A lower bound from overlapping impurity models for 1,3,5-trimethylenebenzene in the Hubbard model

The molecule is C₉H₉, with the SMILES [CH2]c1cc([CH2])cc([CH2])c1. Its nine carbons, numbered in that order, have one π orbital each, and the nine bonds are 1–2–3–4–5, 6–7–8, 2–9, 4–6 and 7–9. The Hamiltonian is H = −t Σ hᵢⱼ + U Σ nᵢ↑nᵢ↓, where hᵢⱼ = Σσ (c†ᵢσ cⱼσ + h.c.) hops along a bond. Here t = 1 and U = 3, so energies are in units of t.

We bound E₀, the lowest energy of this finite lattice model with nine π electrons, by writing H as small impurity models plus free electrons.

Bounds are rounded outwards (lower ones down, upper ones up). Gaps and their percentages come from the printed numbers.

The Hückel levels are ±2.236, ±1.414 (twice) and 0 (three times), so nine free electrons leave an open shell, with three in the three orbitals at 0. The best determinant found, with Sᶻ = 3/2, gives −5.190 and a Lanczos vector of spin 3/2 over 15,876 determinants gives E₀ ≤ −5.761. The difference, 0.571, serves as the correlation energy.

Let P be the spin-summed density matrix of free electrons at a temperature τ. For τ = 0.5, the best of seven tried for single atoms, the chemical potential is 0.00 and the occupations, each rounded from its full value, are 1.98, 1.89 (×2), 1.00 (×3), 0.11 (×2) and 0.02. In P, atom i is tied to just one other orbital, its bath fᵢ ∝ Σ Pᵢⱼcⱼ over j ≠ i. Since 3n↑n↓ = 1.5(n − 1)² + 1.5(n − 1), we take from H, for each atom, the two-orbital piece 1.5(nᵢ − 1)² − vΣσ(c†ᵢσfᵢσ + h.c.), with fᵢ normalized. What remains has no interaction, and the lowest energies of all the parts add up to a lower bound, although the fᵢ overlap. A piece's lowest energy is 0.75 − √(0.5625 + 4v²). Below, fᵢ is row i of 100P, rounded and without its smallest entries, for the first of the equivalent atoms; v is tuned; and the slack is the piece's mean in the symmetry-averaged trial state less its bound.

atoms | fᵢ ∝ | v | energy ≥ | slack
1, 5, 8 | 56c₂ − 6c₄ − 6c₇ | 0.3 | −0.2105 | 0.115
2, 4, 7 | 56c₁ + 50c₃ + 50c₉ − 13c₆ − 6c₅ − 6c₈ | 0.99 | −1.3673 | 0.108
3, 6, 9 | 50c₂ + 50c₄ − 13c₇ | 0.36 | −0.2897 | 0.146

The 9 pieces add up to at least −5.6025. H's one-body matrix less theirs has eigenvalues e = ±0.688, ±0.003 (twice) and 0 (three times), and the remainder is Σ e(n − 1) over those orbitals. With 9 electrons Σ e(n − 1) is at least −1.389, so E₀ ≥ −1.389 − 5.6025 = −6.9915. The 9 pieces' slacks add up to 1.107, which is 90% of the 1.2305 between this and the upper bound.

With P unrounded, τ sets how far the baths reach. A piece can also be a bond with its baths (orthogonalized to it and each other), any one-body terms and tuned shares of U. Each bound is found and verified in about 0.07 s for atoms and 0.2 s for bonds, and gaps are shares of the correlation energy.

τ | neighbours' share of Σ Pᵢⱼ², i ≠ j | E₀ ≥ from 9 atoms | gap | E₀ ≥ from 9 bonds | gap
0.1 | 95% | −6.997 | 216% | −6.271 | 89%
0.2 | 96% | −6.997 | 216% | −6.271 | 89%
0.3 | 96% | −6.994 | 216% | −6.264 | 88%
0.5 | 97% | −6.985 | 214% | −6.230 | 82%
0.7 | 98% | −6.990 | 215% | −6.196 | 76%
1 | 99% | −7.019 | 220% | −6.167 | 71%
2 | 99.9% | −7.092 | 233% | −6.232 | 82%

At τ = 1, the 12 connected triples with their baths (up to six orbitals, 8.6 s) give E₀ ≥ −6.005, a gap of 43%. Without baths, the bounds and gaps are −10.129 (765%) for atoms, −8.939 (557%) for bonds, −7.559 (315%) for triples and −6.480 (126%) for connected sets of four. At best, −6.005 ≤ E₀ ≤ −5.761. At other U, the best of those temperatures give:

U | best determinant | E₀ ≤ | τ | E₀ ≥ from atoms | gap | τ | E₀ ≥ from bonds | gap
0.5 | −9.2078 | −9.2319 | 0.2 | −9.5418 | 1286% | 0.3 | −9.3221 | 374%
1 | −8.308 | −8.401 | 0.3 | −8.975 | 617% | 0.7 | −8.578 | 190%
2 | −6.616 | −6.946 | 0.3 | −7.918 | 295% | 1 | −7.259 | 95%
4 | −4.145 | −4.827 | 0.7 | −6.187 | 199% | 1 | −5.295 | 69%
8 | −2.203 | −2.769 | 2 | −4.013 | 220% | 2 | −3.160 | 69%